Lower bounds from smaller clusters, for a negative biexciton with hole masses 10 and 1.5 and electron masses 2, 1 and 1

Five point charges move in continuous three-dimensional space, with H = Σ pᵢ²/2mᵢ + Σᵢ<ⱼ qᵢqⱼ/rᵢⱼ and ħ = 1. Particles 1 to 5 have charges +1, −1, +1, −1, −1 and masses 10, 2, 1.5, 1, 1. E is the bottom of the spectrum, at zero total momentum, with identical particles symmetric in space. Labels such as 12 name groups of particles. Bound E by splitting H.

Bounds are rounded outwards (lower ones down, upper ones up), with each ν in the sums over pairs rounded down. Gaps, and percentages of them, come from the printed numbers.

If H is split into pieces, E is at least the sum of their ground energies. An attraction −g/r with kinetic energy νk²/2, where the momentum k is conjugate to the separation, has the ground energy −g²/(2ν). An isolated pair has ν = 1/mᵢ + 1/mⱼ:
attracting pairs | g | ν | energy alone
12 | 1 | 0.6 | −5/6
14, 15 | 1 | 1.1 | −5/11
23 | 1 | 7/6 | −3/7
34, 35 | 1 | 5/3 | −0.3

Drop the repulsions (13, 24, 25, 45) and divide each particle's kinetic energy equally among its attractions. Rounded down, the pairs get ν₁₂ = 0.2833; ν₁₄ = ν₁₅ = 8/15; ν₂₃ = 0.4722; ν₃₄ = ν₃₅ = 13/18, so E ≥ −½[1/0.2833 + 2 × 1/(8/15) + 1/0.4722 + 2 × 1/(13/18)] ≥ −6.0835. Better, particle 1 gives 0.53 to 12, 0.24 to 14 and 0.23 to 15; 2 gives 0.98 to 12 and 0.02 to 23; 3 gives 0.8 to 23, 0.1 to 34 and 0.1 to 35; 4 gives 0.52 to 14 and 0.48 to 34; 5 gives 0.52 to 15 and 0.48 to 35. Then ν₁₂ = ν₁₅ = 0.543; ν₁₄ = 0.544; ν₂₃ = 0.5433; ν₃₄ = ν₃₅ = 0.5466, and E ≥ −½[2 × 1/0.543 + 1/0.544 + 1/0.5433 + 2 × 1/0.5466] ≥ −5.5106.

At zero total momentum p₁ can be eliminated, and any combination Σcₙpₙ with cⱼ − cᵢ = 1 (and c₁ = 0) is conjugate to the separation of i and j. A semidefinite program picks
k₁₂ = p₂ + 0.363p₃ + 0.181p₄ + 0.181p₅, ν₁₂ = 0.507
k₁₄ = 0.082p₂ + 0.214p₃ + p₄ + 0.102p₅, ν₁₄ = 0.753
k₁₅ = 0.082p₂ + 0.214p₃ + 0.102p₄ + p₅, ν₁₅ = 0.753
k₂₃ = −0.322p₂ + 0.678p₃ + 0.147p₄ + 0.147p₅, ν₂₃ = 0.713
k₃₄ = −0.061p₂ − 0.416p₃ + 0.584p₄ − 0.083p₅, ν₃₄ = 0.873
k₃₅ = −0.061p₂ − 0.416p₃ − 0.083p₄ + 0.584p₅, ν₃₅ = 0.873
To three decimals, Σνk² is 0.598p₂² + 0.766p₃² + 1.097p₄² + 1.097p₅² + 0.198p₂·p₃ + 0.199p₂·p₄ + 0.199p₂·p₅ + 0.2p₃·p₄ + 0.2p₃·p₅ + 0.202p₄·p₅, and twice the kinetic energy is 0.6p₂² + 0.767p₃² + 1.1p₄² + 1.1p₅² + 0.2p₂·p₃ + 0.2p₂·p₄ + 0.2p₂·p₅ + 0.2p₃·p₄ + 0.2p₃·p₅ + 0.2p₄·p₅. Unrounded, the latter minus the former is positive semidefinite. So E ≥ −½[1/0.507 + 2 × 1/0.753 + 1/0.713 + 2 × 1/0.873] ≥ −4.1610.

A triple can also keep part of a repulsion. Each takes a positive part of the kinetic form, which fixes its three ν (rounded here, with their shares of the isolated values; the rest of each is spent in triples that lack that pair). Its energy is at least inf (hφ)/φ for its Hamiltonian h and any φ > 0 (Barta). Here log φ is a polynomial of 255 terms in compactified distances, and Bernstein expansions verify the infimum. With optimized shares:
124 (and likewise 125): potential −0.36/r₁₂ − 0.57/r₁₄ + 0.55/r₂₄, with ν₁₂ = 0.1970 (33%), ν₁₄ = 0.4929 (45%), ν₂₄ = 0.3677 (25%). Its pair 14 alone would have −0.3296, and the triple is above −0.33208.
145: potential −0.2/r₁₄ − 0.2/r₁₅ + 0.39/r₄₅, with ν₁₄ = 0.1810 (16%), ν₁₅ = 0.1810 (16%), ν₄₅ = 0.0416 (2.1%). Its pair 14 alone would have −0.1105, and the triple is above −0.11070.
123: potential −0.28/r₁₂ − 0.37/r₂₃ + 0.4/r₁₃, with ν₁₂ = 0.1870 (31%), ν₂₃ = 0.3266 (28%), ν₁₃ = 0.0230 (3.0%). Its pair 23 alone would have −0.2096, and the triple is above −0.21208.
234 (and likewise 235): potential −0.315/r₂₃ − 0.4/r₃₄ + 0.45/r₂₄, with ν₂₃ = 0.2953 (25%), ν₃₄ = 0.4761 (29%), ν₂₄ = 0.0215 (1.4%). Its pair 34 alone would have −0.1680, and the triple is above −0.16857.
345: potential −0.35/r₃₄ − 0.35/r₃₅ + 0.61/r₄₅, with ν₃₄ = 0.3921 (24%), ν₃₅ = 0.3921 (24%), ν₄₅ < 0.0001. Its pair 34 alone would have −0.1562, and the triple is above −0.15648.
134 (and likewise 135): potential −0.23/r₁₄ − 0.25/r₃₄ + 0.3/r₁₃, with ν₁₄ = 0.2766 (25%), ν₃₄ = 0.3267 (20%), ν₁₃ = 0.0021 (0.27%). Its pair 14 alone would have −0.09563, and the triple is above −0.09589.
So E ≥ −2 × 0.33208 − 0.11070 − 0.21208 − 2 × 0.16857 − 0.15648 − 2 × 0.09589 ≥ −1.6724.

From above, 300 correlated Gaussians give E ≤ −1.1495, in ball arithmetic. Relative to that energy:
pieces | E ≥ | gap | seconds
pairs, equal shares | −6.0835 | 429% | –
pairs, tuned shares | −5.5106 | 379% | –
pairs, mixed momenta | −4.1610 | 262% | 0.04
triples | −1.6724 | 45% | 110
Thus −1.6724 ≤ E ≤ −1.1495, from the row for triples. Triples close 83% of the gap that pairs leave.

The rest is uncertified. The triples' own trial energies add up to −1.6631, so up to about 1.8% of their gap comes from bounding them, and the rest from the splitting. With the repulsions dropped, the best triples would give about −4.00. In the Gaussian state the repulsion is 0.244 (13), 0.420 (24, 25) and 0.197 (45), or 29% of the pairs' gap of 3.0115. Each triple's mean in that state exceeds its bound. The last column is the loss, relative to |E|, of the best splitting without that triple and its copies.
triple | mean | excess, over all copies | loss without it
124 (×2) | −0.29997 | 0.06422 | 28%
145 | 0.00531 | 0.11601 | 3.8%
123 | −0.19897 | 0.01311 | 13%
234 (×2) | −0.08693 | 0.16328 | 17%
345 | −0.08533 | 0.07115 | 7.0%
134 (×2) | −0.04837 | 0.09504 | 12%

The relaxations' optimal ⟨1/r⟩, beside the Gaussian state's:
pairs | coupling | pairs' optimum | triples' optimum | Gaussians
12 | −1 | 1.97 | 1.0 | 1.62
13 | +1 | dropped | 0.16 | 0.244
14, 15 | −1 | 1.33 | 0.55 | 0.228
23 | −1 | 1.40 | 0.54 | 0.257
24, 25 | +1 | dropped | 0.031 | 0.210
34, 35 | −1 | 1.15 | 0.44 | 0.414
45 | +1 | dropped | under 0.008 | 0.197